Lowest level of a quantum-well structure with 250 meV barriers

In this cross-section the outer rectangles reach to infinity. The inner columns are 5, 4 and 4 nm wide, and the inner rows, from the top, 6, 3 and 3 nm high.

  1    2    3    4    5
  6   [7]  [8]  [9]  10
 11  [12] [13] [14] [15]
 16   17  [18] [19]  20
 21   22   23  [24]  25

Brackets mark the well material, with V = 0 and effective mass m = 0.067. Elsewhere V = 250 meV and m = 0.092. Bound the lowest level E of −∇·c∇ + V in the plane, where c = (38.1/m) meV·nm², and its binding energy below the continuum of the quantum wells. Where is the coarse lower bound's slack?

Bounds, including those on the binding energy, are rounded outwards (lower ones down, upper ones up). Gaps and binding energies come from the printed bounds.

In meV and nm, c = 568.7 in the well and 414.1 outside. Motion along any one column or row costs at least that line's one-dimensional lowest level ε.

line | well widths | ε ≥
column 1, 6, 11, 16, 21 | no well | 250
column 2, 7, 12, 17, 22 | 9 nm | 35.5
column 3, 8, 13, 18, 23 | 12 nm | 23.2
column 4, 9, 14, 19, 24 | unbounded | 0
column 5, 10, 15, 20, 25 | 3 nm | 125.4
row 1, 2, 3, 4, 5 | no well | 250
row 6, 7, 8, 9, 10 | 13 nm | 20.4
row 11, 12, 13, 14, 15 | unbounded | 0
row 16, 17, 18, 19, 20 | 8 nm | 41.9
row 21, 22, 23, 24, 25 | 4 nm | 96.2

The outermost lines put the continuum's edge between 96.2926 and 96.2927. With ε as the potential along the other axis, and the smaller c throughout, the adiabatic bound is E ≥ 33.3 by columns and 32.7 by rows. Hard walls around a 13×9 nm rectangle give E ≤ 568.7×250π²/13689 ≤ 102.6, too high to show binding.

Hersch's method gives each shared border its own number p, and adds p∫ψ² over that border to the energy on one side and −p∫ψ² on the other, which changes nothing in total. Each rectangle then separates into intervals with these Robin coefficients at their ends (c∂ψ/∂n + pψ = 0), and E is at least the lowest rectangle's level. The table gives each interval's two coefficients and its ground state, with rounded constants and coordinates measured within the rectangle, and adds up the exact levels, each rounded down.

rectangle | x ends: ground state | y ends: ground state | level ≥
1 | (open, −207): exp(0.500x) | (−205, open): exp(−0.495y) | 250 − 103.5 − 101.5 = 45.0
2 | (207, −29): sin(0.170x + 0.33) | (−300, open): exp(−0.724y) | 250 + 12.0 − 217.4 = 44.6
3 | (29, 32): cos(0.187x − 0.36) | (−301, open): exp(−0.727y) | 250 + 14.5 − 218.8 = 45.7
4 | (−32, 249): sin(0.221(4−x) + 0.35) | (−305, open): exp(−0.736y) | 250 + 20.1 − 224.7 = 45.4
5 | (−249, open): exp(−0.601x) | (−151, open): exp(−0.365y) | 250 − 149.8 − 55.1 = 45.1
6 | (open, −307): exp(0.741x) | (30, 205): sin(0.237(6−y) + 0.45) | 250 − 227.6 + 23.2 = 45.6
7 | (307, −46): sin(0.163x + 0.29) | (27, 300): sin(0.228(6−y) + 0.41) | 15.1 + 29.5 = 44.6
8 | (46, 36): cos(0.185x − 0.41) | (8, 301): sin(0.210(6−y) + 0.38) | 19.5 + 25.0 = 44.5
9 | (−36, 257): sin(0.211(4−x) + 0.44) | (−14, 305): sin(0.184(6−y) + 0.33) | 25.2 + 19.3 = 44.5
10 | (−257, open): exp(−0.621x) | (−138, 151): sinh(0.333(6−y) + 1.5) | 250 − 159.5 − 45.9 = 44.6
11 | (open, −314): exp(0.758x) | (239, −30): sin(0.287y + 0.46) | 250 − 238.1 + 34.1 = 46.0
12 | (314, −76): sin(0.0762x + 0.14) | (230, −27): sin(0.270y + 0.59) | 3.3 + 41.3 = 44.6
13 | (76, 24): cos(0.200x − 0.59) | (87, −8): cos(0.197y − 0.66) | 22.6 + 21.9 = 44.5
14 | (−24, 165): sin(0.192(4−x) + 0.59) | (62, 14): cos(0.204y − 0.49) | 21.0 + 23.6 = 44.6
15 | (−165, open): exp(−0.290x) | (181, 138): cos(0.403y − 0.67) | −47.9 + 92.4 = 44.5
16 | (open, −166): exp(0.401x) | (231, −239): cosh(0.578y + 2.0) | 250 − 66.6 − 138.3 = 45.1
17 | (166, −179): cosh(0.433x + 1.6) | (236, −230): sinh(0.555y + 2.2) | 250 − 77.6 − 127.5 = 44.9
18 | (179, 2): cos(0.236x − 0.93) | (255, −87): sin(0.152y + 0.33) | 31.5 + 13.0 = 44.5
19 | (−2, 220): sin(0.247(4−x) + 0.57) | (143, −62): sin(0.132y + 0.48) | 34.7 + 9.9 = 44.6
20 | (−220, open): exp(−0.531x) | (73, −181): cosh(0.462y + 0.40) | 250 − 116.9 − 88.5 = 44.6
21 | (open, −178): exp(0.430x) | (open, −231): exp(0.558y) | 250 − 76.6 − 128.9 = 44.5
22 | (178, −171): sinh(0.413x + 1.9) | (open, −236): exp(0.570y) | 250 − 70.6 − 134.5 = 44.9
23 | (171, −142): sinh(0.338x + 1.2) | (open, −255): exp(0.616y) | 250 − 47.5 − 157.1 = 45.4
24 | (142, 282): cos(0.377x − 0.59) | (open, −143): exp(0.251y) | 80.6 − 36.0 = 44.6
25 | (−282, open): exp(−0.681x) | (open, −73): exp(0.176y) | 250 − 192.1 − 12.9 = 45.0

Hence E ≥ 44.5, set by rectangles 8, 9, 13, 15, 18 and 21. Subdividing tightens this. Each row below uses the optimal p on its grid for the lower bound, and Rayleigh–Ritz with piecewise biquadratic functions for the upper one. Those end in exponential tails.

parts per inner side | per open side | numbers p | lower | upper | gap/binding | time
1 | 1 | 40 | 44.66 | 46.60 | 3.8% | 7 ms
2 | 2 | 180 | 45.18 | 45.53 | 0.69% | 20 ms
4 | 4 | 760 | 45.358 | 45.447 | 0.17% | 60 ms
8 | 8 | 3120 | 45.412 | 45.435 | 0.045% | 0.3 s
16 | 17 | 13284 | 45.4279 | 45.4334 | 0.011% | 1.8 s

It binds by 50.8592 to 50.8648 meV (the table divides by the first), where the adiabatic bound allows 63.0 and the certificate 51.8.

With undivided rectangles, the best p makes all 25 levels equal, and their Lagrange multipliers act as probabilities. On the best trial state the 25 inequalities have a total slack of 45.4334 − 44.66 ≈ 0.77. The shares, uncertified, are:

rectangle | multiplier | trial probability | slack
8 | 22.4% | 23.1% | 1.5%
13 | 14.4% | 14.5% | 8.0%
9 | 12.9% | 13.3% | 4.1%
7 | 13.1% | 13.2% | 0.8%
14 | 10.4% | 10.4% | 2.6%
12 | 6.2% | 6.3% | 5.9%
18 | 6.1% | 5.7% | 10.4%
19 | 5.8% | 5.4% | 3.5%
15 | 2.1% | 1.7% | 6.6%
24 | 2.1% | 1.6% | 5.6%
17 | 0.8% | 0.9% | 14.5%
10 | 0.8% | 0.9% | 15.6%
23 | 0.6% | 0.6% | 12.4%
3 | 0.5% | 0.6% | <0.1%
20 | 0.5% | 0.5% | 6.2%
25 | 0.2% | 0.1% | 0.6%
5 | <0.1% | <0.1% | 0.6%
the other eight together | 1.1% | 1.2% | 1.1%